Lehmann's bounds on four ³A₁ levels of He₂H₃⁵⁺ (square pyramid, R = 1.5 bohr)

Two electrons move in the continuum around fixed nuclei: H(1) is the apex of a square pyramid with every edge R, and He(1), H(2), He(2) and H(3) go round its base, where R = 1.5. In atomic units Ĥ = h₁ + h₂ + 1/r₁₂, with h = −∇²/2 − 1/r_H(1) − 2/r_He(1) − 1/r_H(2) − 2/r_He(2) − 1/r_H(3). Energies omit the nuclear repulsion, 2·1/1.5 + 6·2/1.5 + 1/2.1213 + 4/2.1213 ≈ 11.690. The point group is C2v, with H(1) at (0, 0, 0.91), He(1) at (1.06, 0, −0.15) and H(2) at (0, 1.06, −0.15) and the others placed by symmetry. In the sector ³A₁ (totally symmetric), the levels are E₀ ≤ E₁ ≤ …, with each multiplet counted once. Enclose the lowest few together.

Energy bounds are rounded outwards (lower ones and ρ down, upper ones up), and certified gaps are rounded up. Heights above E₀ and their percentages come from the printed bounds.

The states of h below −1.11 are counted by the eigenvalues above 1 of its Birman–Schwinger kernel. Expanding that in 1925 Sturmians, with a bound on the rest, shows that eigenvalue number 30 is at most 0.983, so there are only 29: 12×a₁ + 7×b₁ + 7×b₂ + 3×a₂. Gaussian orbitals |i⟩ approximate those, and 3×b₁ + 3×b₂ + 4×a₁ + a₂ more allow for correlation. Bounds on their residuals prove h ≥ Σ eᵢ|i⟩⟨i| − 1.11(1 − P), where P projects on all 40. These are the main ones used below, with their radius about the centre of charge, their mean inverse distance from each kind of centre (which shows where they sit) and their e:

orbital | √⟨r²⟩ | ⟨1/r_H(1)⟩ | ⟨1/r_He(1)⟩ | ⟨1/r_H(2)⟩ | e
1a₁ | 1.08 | 0.88 | 1.11 | 0.81 | −5.420
1b₁ | 1.27 | 0.68 | 1.36 | 0.67 | −4.743
2a₁ | 1.37 | 1.30 | 0.82 | 0.65 | −3.624
3a₁ | 1.5 | 0.62 | 0.86 | 0.84 | −3.197
4a₁ | 2.1 | 0.59 | 0.57 | 0.61 | −2.613
2b₁ | 1.9 | 0.66 | 0.63 | 0.52 | −2.415
5a₁ | 2.0 | 0.66 | 0.55 | 0.61 | −2.353
6a₁ | 2.8 | 0.56 | 0.42 | 0.41 | −1.858
7a₁ | 3.0 | 0.42 | 0.48 | 0.40 | −1.659

Without repulsion a configuration has its bare energy, the sum of its e. A state with an electron outside P is only known to lie above −5.420 − 1.11 = −6.530, a ceiling on every bound from these orbitals. Bazley's projection restores part of the repulsion: by Cauchy–Schwarz, 1/r₁₂ is at least the operator that is (Q r₁₂ Q)⁻¹ on a set Q of configurations and 0 elsewhere, so that replacement lowers every level.

Alone in Q, a configuration is lifted by 1/⟨r₁₂⟩, which is less than its true ⟨1/r₁₂⟩, while the others stay at their bare energies. The lowest few are:

sector | configuration | bare | ⟨r₁₂⟩ | bare + 1/⟨r₁₂⟩ | ⟨1/r₁₂⟩
³A₁ | 1a₁ 2a₁ | −5.420 − 3.624 = −9.044 | 1.755 | −8.47 | 0.648
³A₁ | 1a₁ 3a₁ | −5.420 − 3.197 = −8.617 | 1.762 | −8.05 | 0.651
³A₁ | 1a₁ 4a₁ | −5.420 − 2.613 = −8.033 | 2.186 | −7.58 | 0.532
³A₁ | 1a₁ 5a₁ | −5.420 − 2.353 = −7.773 | 2.109 | −7.30 | 0.547
³A₁ | 1a₁ 6a₁ | −5.420 − 1.858 = −7.278 | 2.841 | −6.93 | 0.419
³A₁ | 1b₁ 2b₁ | −4.743 − 2.415 = −7.158 | 2.220 | −6.71 | 0.545
³A₁ | 1a₁ 7a₁ | −5.420 − 1.659 = −7.079 | 2.968 | −6.74 | 0.411

That projection supplies a ρ ≤ Eₙ. Take the lowest n Ritz functions ψ of K correlated Gaussians, with upper bounds λ and residuals r = (Ĥ − λ)ψ. If their matrix of (Ĥ − x)(Ĥ − ρ) has k negative eigenvalues, then at least k levels lie between x and ρ, so Eₙ₋ₖ > x. That is Lehmann's bound. Even with half its kinetic energy, h is certified to stay above −7.9. So with T the electrons' kinetic energy and any s > 0, Ĥ + c ≥ (T + s)/2 for c = 15.8 + s/2. Dividing the product by Ĥ + c gives a weighted bound, in which (ρ + c)μ takes the place of ‖r‖² when x is near λ, for a certified μ ≥ 2⟨r|(T + s)⁻¹|r⟩. For comparison, "one by one" estimates the gap from applying that to single functions from the top down, each taking as its ρ the better of the result for the level above and Bazley's bound on it.

³A₁ has 16·15/2 (a₁⊗a₁) + 10·9/2 (b₁⊗b₁) + 10·9/2 (b₂⊗b₂) + 4·3/2 (a₂⊗a₂) = 216 configurations. With Q made from the lowest orbitals:

orbitals | size of Q | E₀ ≥ | E₁ ≥ | E₂ ≥ | E₃ ≥ | E₄ ≥
4 | 1 | −8.617 | −8.475 | −8.033 | −7.773 | −7.278
6 | 6 | −8.468 | −8.043 | −7.773 | −7.575 | −7.278
9 | 11 | −8.459 | −8.041 | −7.576 | −7.293 | −7.278
13 | 21 | −8.450 | −8.038 | −7.564 | −7.291 | −7.079
29 | 111 | −8.442 | −8.021 | −7.551 | −7.275 | −6.902
34 | 153 | −8.436 | −8.008 | −7.542 | −7.273 | −6.901
40 | 216 | −8.425 | −8.004 | −7.537 | −7.264 | −6.891

Take n = 4, ρ = −6.891, s = 5 and c = 18.3. In brackets is each Ritz value's gap to its weighted lower bound, with both rounded outwards:

K | λ₀ | λ₁ | λ₂ | λ₃ | seconds
8 | −8.271 (4.779) | −7.803 (2.355) | −7.421 (2.106) | −7.045 (2.369) | 0.3
16 | −8.363 (1.271) | −7.925 (1.278) | −7.464 (1.408) | −7.177 (1.490) | 0.6
32 | −8.396 (0.191) | −7.960 (0.485) | −7.504 (0.824) | −7.217 (0.836) | 2.0
64 | −8.405 (0.077) | −7.975 (0.120) | −7.522 (0.212) | −7.236 (0.412) | 6.4
128 | −8.409 (0.018) | −7.980 (0.027) | −7.525 (0.040) | −7.243 (0.118) | 25
256 | −8.4107 (0.0039) | −7.9813 (0.0062) | −7.5267 (0.0078) | −7.245 (0.028) | 94

At K = 256, the certified gaps compare with the estimates from the matrix's diagonal alone:

level | ‖r‖²/(ρ − λ) | unweighted gap | μ(ρ + c)/(ρ − λ) | weighted gap | one by one
E₀ | 0.452/1.5197 ≈ 0.30 | 0.37 | 0.000503·11.409/1.5197 ≈ 0.0038 | 0.0039 | 0.012
E₁ | 0.566/1.0903 ≈ 0.52 | 0.49 | 0.000585·11.409/1.0903 ≈ 0.0061 | 0.0062 | 0.014
E₂ | 0.343/0.6357 ≈ 0.54 | 0.86 | 0.000432·11.409/0.6357 ≈ 0.0078 | 0.0078 | 0.018
E₃ | 0.407/0.354 ≈ 1.1 | 0.82 | 0.000836·11.409/0.354 ≈ 0.027 | 0.028 | 0.027

level | leading configurations (uncertified) | best enclosure | height above E₀
E₀ | 1a₁ 2a₁ 99% | [−8.4146, −8.4107] | —
E₁ | 1a₁ 3a₁ 98% | [−7.9875, −7.9813] | [0.4232, 0.4333] (±1.2%)
E₂ | 1a₁ 4a₁ 97% | [−7.5345, −7.5267] | [0.8762, 0.8879] (±0.66%)
E₃ | 1a₁ 5a₁ 97% | [−7.264, −7.245] (Bazley's) | [1.1467, 1.1696] (±0.99%)